Be³⁺ in a cavity of radius 8 and in an electric field of 0.08, m = 2: finding a lower bound with a short, complete proof

An electron moves at distance r from a nucleus of charge 4 fixed at the origin. An electric field of 0.08 is parallel to z. A hard wall confines it to r ≤ 8. E is the lowest level with angular momentum 2 about the z axis. In atomic units
  H = −∇²/2 + V, with V = 2z/25 − 4/r.
A large variational calculation gives a computed E, which guides the searches but is not used in the proofs. The task is to prove a lower bound without a basis set, and to find an upper bound.

The configurations are |z| ≤ r with r ≤ 8. The lowest state is unique and has no nodes beyond those that its symmetry forces, so it is χ times a function of r and z, where χ = (x + iy)². As ∇²χ = 0, ∇²(χf) = χΔf, where Δf = ∇²f + 2∇χ·∇f/χ. Then
  |∇r|² = 1, |∇z|² = 1, ∇r·∇z = z/r, Δr = 6/r, Δz = 0.

The local energy of φ = χ exp(−S) is
  W = Hφ/φ = V + ΔS/2 − |∇S|²/2.
For any state ψ of this form, integration by parts gives ⟨ψ|H − W|ψ⟩ = ∫|∇ψ − ψ∇φ/φ|²/2 ≥ 0, so E ≥ inf W (Barta's inequality). Here S must be finite inside the region. It may have cusps, but no kink across a surface, which would add a delta function to W. To be checked by hand, the proof must be short, so allow at most 25 terms in the numerator of W minus a constant, as one fraction in r and z. Limits are for ε → 0⁺. Proved bounds are rounded outwards.

A beam search adds simple terms to S one at a time, within that limit, with constants sized from the variational calculation. At each step it keeps up to three forms of S, judged by their gap to the computed E and the length of the numerator, and in all it tries about 50. The steps below retrace the start of the winning form, and show in hindsight that all but the last fall short of the final bound. Each new term is compared with others that are picked afterwards, from those that do clearly worse, or from the best few of those that are too long for the search.

Start with S = αr + βz + γ ln(8 − r), for which
  W = (3α − 4)/r − β²/2 + 2z/25 − 3γ/(r(8 − r)) − γ/(2(8 − r)²) − (α − γ/(8 − r))²/2 − βz(α − γ/(8 − r))/r.
A search over simple configurations finds a few that bound inf W from above.
  At r = 7, z = −5 (at 136° to +z), W is W₁ = −α²/2 + 5αβ/7 + αγ − β²/2 − 5βγ/7 − γ²/2 + 3α/7 − 13γ/14 − 34/35.
  At r = 1, z = 1 (along +z), W is W₂ = −α²/2 − αβ + αγ/7 − β²/2 + βγ/7 − γ²/98 + 3α − 43γ/98 − 98/25.
So inf W ≤ 7W₁/10 + 3W₂/10 = −α²/2 + αβ/5 + 26αγ/35 − β²/2 − 16βγ/35 − 173γ²/490 + 6α/5 − 383γ/490 − 232/125, which is concave. Whatever the coefficients, that is at most −1.09.

Some candidates for a term δf, with all the coefficients optimized (computed):
  f | terms in the numerator | best δ | inf W
  ln(3 + r² − z²) | 36 | 0.14 | −1.076
  ln(20 + r²) | 16 | −4.5 | −1.082
  rz | 14 | 0.023 | −1.017
  ln(3 + z²) | 24 | −0.25 | −1.071
Another candidate within the limit, ln(5 + r − z), does better at this step. But the winning form has f = rz, for which Δf = 8z/r, so that S = αr + βz + γ ln(8 − r) + δrz.
The winning form has two more terms, z² and r² − z², which raise inf W to about −0.9131 (computed). But no short proof is found beyond this step, so stop here.
This step's optimum has α ≈ 1.33, β ≈ 0.160, γ ≈ −0.0269 and δ ≈ 0.0228. To leave room to round the coefficients, aim for E ≥ −1.03. No short proof of that is found, so settle for E ≥ −1.06.

Round the coefficients to fractions one at a time, optimizing the rest again. Repeat with larger denominators, and keep the shortest proof found. With S = 27r/20 + z/8 − ln(8 − r)/40 + rz/40,
  ∂S/∂r = 27/20 + z/40 + 1/(40(8 − r)) = (433 − 54r + 8z − rz)/(40(8 − r))
  ∂S/∂z = 1/8 + r/40
  ΔS = 81/(10r) + z/(5r) + 3/(20r(8 − r)) + 1/(40(8 − r)²)
Multiply W + 1.06 by D = 3200r(8 − r)², which is positive, one part at a time:
  D(V + 1.06) = −819200 + 421888r − 67072r² + 16384rz + 3392r³ − 4096r²z + 256r³z
  DΔS/2 = 831360 − 207560r + 20480z + 12960r² − 5120rz + 320r²z
  D|∇S|²/2 = r(433 − 54r + 8z − rz)² + 2z(433 − 54r + 8z − rz)(5 + r)(8 − r) + r(5 + r)²(8 − r)²
    = 189089r + 34640z − 46524r² + 5206rz + 640z² + 2845r³ − 2920r²z + 32rz² − 6r⁴ + 216r³z − 38r²z² + r⁵ + 3r³z²
  N = D(W + 1.06) = 12160 + 25239r − 14160z − 7588r² + 6058rz − 640z² + 547r³ − 856r²z − 32rz² + 6r⁴ + 40r³z + 38r²z² − r⁵ − 3r³z²
Put r = 8v and z = 16vw − 8v, with 0 ≤ v ≤ 1 and 0 ≤ w ≤ 1. Then
  N = 12160 + 315192v − 914304v² − 226560vw + 701952v³ + 939264v²w + 16384v⁴ − 811008v³w − 163840v²w² − 131072v⁵ − 294912v⁴w − 65536v³w² + 393216v⁵w + 622592v⁴w² − 393216v⁵w²
    = 8(1 − w)²N₁ + 16w(1 − w)N₂ + 8w²N₃
  N₁ = 1520 + 39399v − 114288v² + 87744v³ + 2048v⁴ − 16384v⁵
    Its terms come closest to cancelling near v = 0.95, so try simple squares, including some that are small there, and choose among them by linear programming:
    = 120v(1 − v²)(10 − 11v)² + 27(4 − 5v²)² + 7(1 − v²) + (1 − v)³(1080 + 30637v + 1870v²) + 1 + 2v + 3v³ + 6v⁵
  N₂ = 1520 + 25239v − 55584v² + 37056v³ − 16384v⁴ + 8192v⁵ = 9v²(13 − 14v²)² + (1 − v)²(871 + 28462v + 1278v²) + (1 − v)⁵(649 + 1764v) + 9v⁴ + 21v⁵
  N₃ = 1520 + 11079v − 17360v² − 21824v³ + 43008v⁴ − 16384v⁵ = 31v(8 − 9v²)² + 5(1 − v³)(7 + 5v³) + 3394v²(1 − v)⁴ + 7206v(1 − v)²(1 − v²) + 1887v(1 − v)(1 − v²)² + 1485(1 − v²)³ + 2v + 3v⁴ + 3v⁶
In the final forms, every term is a product of squares and of factors that are nonnegative in the allowed ranges, so W ≥ −1.06 everywhere, and E ≥ −1.06.

For an upper bound, try ψ = χP, with P equal to (8 − r) times a polynomial. With the parameters optimized (computed), a constant polynomial gives −0.469. Add up to three more terms, one at a time, for as long as each closes at least 5% of the gap to the computed E and leaves the working short.
For the first of them, eight candidates are tried. The best, and a few of those that do clearly worse, would give:
  z²: −0.483
  r²z: −0.524
  r: −0.637
Keep r.
The other seven are tried for the next term, and are listed in the same way:
  rz: −0.660
  r²: −0.753
  r³: −0.732
  r²z: −0.651
Keep r².
The other six are tried for the next term, and are listed in the same way:
  r³: −0.830
  z²: −0.753
  rz: −0.760
  z: −0.765
Keep r³.

Take S = 0 and P = (253 − 120r + 19r² − r³)(8 − r). By the variational principle E ≤ ⟨WP² + |∇P|²/2⟩/⟨P²⟩, where ⟨X⟩ is the mean of X with weight |χ|². Here
  W = V + ΔS/2 − |∇S|²/2 = 2z/25 − 4/r
  P² = 4096576 − 4910224r + 2572425r² − 769168r³ + 143534r⁴ − 17114r⁵ + 1273r⁶ − 54r⁷ + r⁸
  |∇P|²/2 = (1213 − 544r + 81r² − 4r³)²/2
Averaged over directions with weight |χ|², z → 0. The radial integral has the weight r⁶, with r from 0 to 8. Every integrand is then a polynomial.
With the exact means, ⟨P²⟩ ≈ 179.7 and ⟨WP² + |∇P|²/2⟩ ≈ −148.7, which proves E ≤ −0.827.

Together, −1.06 ≤ E ≤ −0.827, a window of 0.233.